Sums of squares for a spin-½ chain of period two with XYY, X and Z terms

Each cell n ∈ ℤ has two spins ½, with Pauli matrices (Xₙ, Yₙ, Zₙ) and (X′ₙ, Y′ₙ, Z′ₙ), and

H = Σₙ [XₙY′ₙYₙ₊₁ − X′ₙ − 2 Zₙ].

Bound the ground-state energy per cell, e, by writing H as a constant plus squares.

Bounds are rounded outwards (lower ones down, upper ones up). Gaps come from the printed numbers.

Term by term, e ≥ −4. Anticommuting terms do better, with a term shared among its translates where that helps: (0.5X₁Y′₁Y₂ + 0.5X₂Y′₂Y₃ − 2Z₂)² = 4.5, which leaves −X′₁, so e ≥ −√4.5 − 1 ≥ −3.122.

A square A†A has a nonnegative mean, and a Pauli string's lies in [−1, 1]. Write ≃ for equality once summed over translates.
A = 5 − 5X′₁ + X₁Y′₁Y₂ has A†A = 51 − 50X′₁ + 10X₁Y′₁Y₂.
B = 5 − 5Z₂ + X₁Y′₁Y₂ + X₂Y′₂Y₃ has B†B = 52 − 50Z₂ + 10X₁Y′₁Y₂ + 10X₂Y′₂Y₃ ≃ 52 − 50Z₁ + 20X₁Y′₁Y₂.
The summand of H is then ≃ 0.02 A†A + 0.04 B†B − 3.1, so e ≥ −3.1.

Matrix-product states of bond dimension χ give e ≤ −3.097175 (χ = 2) and −3.097181 (χ = 4 to 32). The best product state found has −3.000000, which puts the correlation energy at about 0.097181. Gaps to −3.097181 below are fractions of that.

A semidefinite program finds the best squares built from all strings, of limited length, in a window of sites (ordered 1, 1′, 2, …), with leftover terms of H bounded by their size:

most factors | most sites spanned | window | strings | e ≥ | gap | time
1 | 1 | 4 | 13 | −4 | 929% | 0.01 s
1 | 1 | 12 | 37 | −4 | 929% | 0.01 s
2 | 2 | 4 | 40 | −3.1028 | 5.8% | 0.02 s
2 | 2 | 10 | 112 | −3.09736 | 0.18% | 0.03 s
2 | 3 | 6 | 100 | −3.097206 | 0.026% | 0.04 s
3 | 3 | 4 | 112 | −3.1028 | 5.8% | 0.03 s
3 | 3 | 6 | 208 | −3.097191 | 0.010% | 0.08 s
2 | 3 | 10 | 184 | −3.097206 | 0.026% | 0.05 s
3 | 3 | 8 | 304 | −3.097183 | 0.0021% | 0.1 s

So −3.097183 ≤ e ≤ −3.097181. The lower bound comes from the row (3, 3, 8), by a separate certificate that is not printed.

uncertified mean | best row's optimum | trial state
XₙY′ₙYₙ₊₁ | −0.189 | −0.189
X′ₙ | 0.982 | 0.982
Zₙ | 0.963 | 0.963